Ground-state bootstrap of two planar rotors with nematic coupling

The angles φⱼ have period 2π, and nⱼ = −i ∂/∂φⱼ has no cut-off. H = n₁² + n₂² + V, with
  V = cos 2φ₁ + 0.5 cos(φ₁ − φ₂) + cos 2φ₂ + 4 cos 3φ₁ + 4 cos 3φ₂ − cos(2φ₁ − 2φ₂).
Bound the ground energy E₀ on both sides.

Bounds are rounded outwards (lower ones down, upper ones up). Gaps and growth factors come from the printed numbers.

The ground state is invariant under (φ₁, φ₂) → (−φ₁, −φ₂) and (φ₁, φ₂) → (φ₂, φ₁). For an angle θ, write i[H, θ] = 2κm with [θ, m] = i, and V′ = i[m, V]. The stationarity of m sin tθ is the recursion 2κt⟨m cos tθ m⟩ = ⟨V′ sin tθ⟩ − ½κt³⟨cos tθ⟩. For instance, at t = 1:
  θ = 3φ₁: κ = 9, m = (1/3)n₁, V′ = (−4 sin 2φ₁ − sin(φ₁ − φ₂) − 24 sin 3φ₁ + 4 sin(2φ₁ − 2φ₂))/6
    ⟨m cos θ m⟩ = (−24 − 4⟨cos φ₁⟩ − 54⟨cos 3φ₁⟩ − ⟨cos(2φ₁ + φ₂)⟩ + 4⟨cos(φ₁ + 2φ₂)⟩ + 4⟨cos 5φ₁⟩ + ⟨cos(4φ₁ − φ₂)⟩ + 24⟨cos 6φ₁⟩ − 4⟨cos(5φ₁ − 2φ₂)⟩)/216
  θ = 2φ₁: κ = 4, m = 0.5n₁, V′ = −sin 2φ₁ − 0.25 sin(φ₁ − φ₂) − 6 sin 3φ₁ + sin(2φ₁ − 2φ₂)
    ⟨m cos θ m⟩ = (−4 − 24⟨cos φ₁⟩ − 16⟨cos 2φ₁⟩ − ⟨cos(φ₁ + φ₂)⟩ + 4⟨cos 2φ₂⟩ + 4⟨cos 4φ₁⟩ + ⟨cos(3φ₁ − φ₂)⟩ + 24⟨cos 5φ₁⟩ − 4⟨cos(4φ₁ − 2φ₂)⟩)/64
  θ = 2φ₁ − 2φ₂: κ = 8, m = 0.25n₁ − 0.25n₂, V′ = −0.5 sin 2φ₁ − 0.25 sin(φ₁ − φ₂) + 0.5 sin 2φ₂ − 3 sin 3φ₁ + 3 sin 3φ₂ + sin(2φ₁ − 2φ₂)
    ⟨m cos θ m⟩ = (4 − 2⟨cos 2φ₁⟩ − ⟨cos(φ₁ − φ₂)⟩ − 2⟨cos 2φ₂⟩ − 12⟨cos(2φ₁ + φ₂)⟩ − 12⟨cos(φ₁ + 2φ₂)⟩ − 32⟨cos(2φ₁ − 2φ₂)⟩ + 2⟨cos(4φ₁ − 2φ₂)⟩ + ⟨cos(3φ₁ − 3φ₂)⟩ + 2⟨cos(2φ₁ − 4φ₂)⟩ + 12⟨cos(5φ₁ − 2φ₂)⟩ + 12⟨cos(2φ₁ − 5φ₂)⟩ − 4⟨cos(4φ₁ − 4φ₂)⟩)/128

For a real periodic F, H is the local energy ε = (H exp F)/exp F plus a positive form in the operators ∂ⱼ − ∂ⱼF. Take
  F = −0.12 cos 2φ₁ − 0.15 cos(φ₁ − φ₂) − 0.12 cos 2φ₂ − 0.32 cos 3φ₁ − 0.32 cos 3φ₂ + 0.08 cos(2φ₁ − 2φ₂)
  ∂₁F = 0.24 sin 2φ₁ + 0.15 sin(φ₁ − φ₂) + 0.96 sin 3φ₁ − 0.16 sin(2φ₁ − 2φ₂)
  ∂₂F = −0.15 sin(φ₁ − φ₂) + 0.24 sin 2φ₂ + 0.96 sin 3φ₂ + 0.16 sin(2φ₁ − 2φ₂)
  ε = −1.0273 − 0.2304 cos φ₁ − 0.2304 cos φ₂ + 0.5584 cos 2φ₁ − 0.072 cos(φ₁ + φ₂) + 0.248 cos(φ₁ − φ₂) + 0.5584 cos 2φ₂ + 1.12 cos 3φ₁ + 0.0096 cos(2φ₁ + φ₂) + 0.0096 cos(φ₁ + 2φ₂) + 1.12 cos 3φ₂ + 0.0288 cos 4φ₁ + 0.036 cos(3φ₁ − φ₂) − 0.3375 cos(2φ₁ − 2φ₂) + 0.036 cos(φ₁ − 3φ₂) + 0.0288 cos 4φ₂ + 0.2304 cos 5φ₁ + 0.144 cos(4φ₁ − φ₂) + 0.144 cos(φ₁ − 4φ₂) + 0.2304 cos 5φ₂ + 0.4608 cos 6φ₁ − 0.0384 cos(4φ₁ − 2φ₂) − 0.048 cos(3φ₁ − 3φ₂) − 0.0384 cos(2φ₁ − 4φ₂) + 0.4608 cos 6φ₂ − 0.1536 cos(5φ₁ − 2φ₂) − 0.1536 cos(2φ₁ − 5φ₂) + 0.0256 cos(4φ₁ − 4φ₂)
A sum of squares proves ε ≥ −3.6, so E₀ ≥ −3.6.

At level L, an operator O combines products of up to L of V's exponentials, and of up to L − 1 with one nⱼ. Every state has ⟨O†O⟩ ≥ 0, and the ground state is stationary and has ⟨O†[H, O]⟩ ≥ 0 too. The least and greatest ⟨H⟩ that they allow bound E₀, by exactly checked semidefinite duals. The gap is from the lower bound to the best trial energy, relative to the energy gained from V, −E₀ ≈ 2.21.

L | operators | lower, from ⟨O†O⟩ alone | lower | upper | gap | seconds
1 | 15 | −4.01 | −3.43 | none | 0.55 | 0.1
2 | 93 | −2.291 | −2.224 | 0.46 | 0.0054 | 4

Trial states give E₀ ≤ −2.147 (a product state) and E₀ ≤ −2.212 (all |nⱼ| ≤ 15). With constraints left out at level 2:

restriction | lower | distance from the best trial energy grows by
no exponential multiplies an nⱼ | −2.309 | ×8.1
⟨O†[H, O]⟩ ≥ 0 only at level 1, stationarity kept | −2.277 | ×5.4
no product of two exponentials | −2.58 | ×31
no new operator uses 3φ₁ or 3φ₂ | −2.63 | ×35
no new operator uses 2φ₁ or 2φ₂ | −2.57 | ×30

The constraints bound other means too. The last two columns are uncertified.

mean of | certified at level 2, with ⟨H⟩ ≤ the trial energy | an optimum of ⟨O†O⟩ ≥ 0 at level 1 | product state
cos(2φ₁ − 2φ₂) | [0.09, 0.22] | 0.49 | 0.15
cos(φ₁ − φ₂) | [−0.40, −0.006] | 0.56 | 0.10
cos 3φ₁ | [−0.428, −0.395] | −0.54 | −0.42
cos 2φ₁ | [−0.430, −0.353] | −0.70 | −0.38
n₁² | [0.97, 1.16] | 0.98 | 1.04
n₁n₂ | [−0.057, −0.013] | 0.0090 | 0 within 10⁻⁴

The harmonic approximation min V + ½Σω, with min V ≈ −9.579 and ω ≈ 8.71, 9.48, gives −0.484, which is provably too high.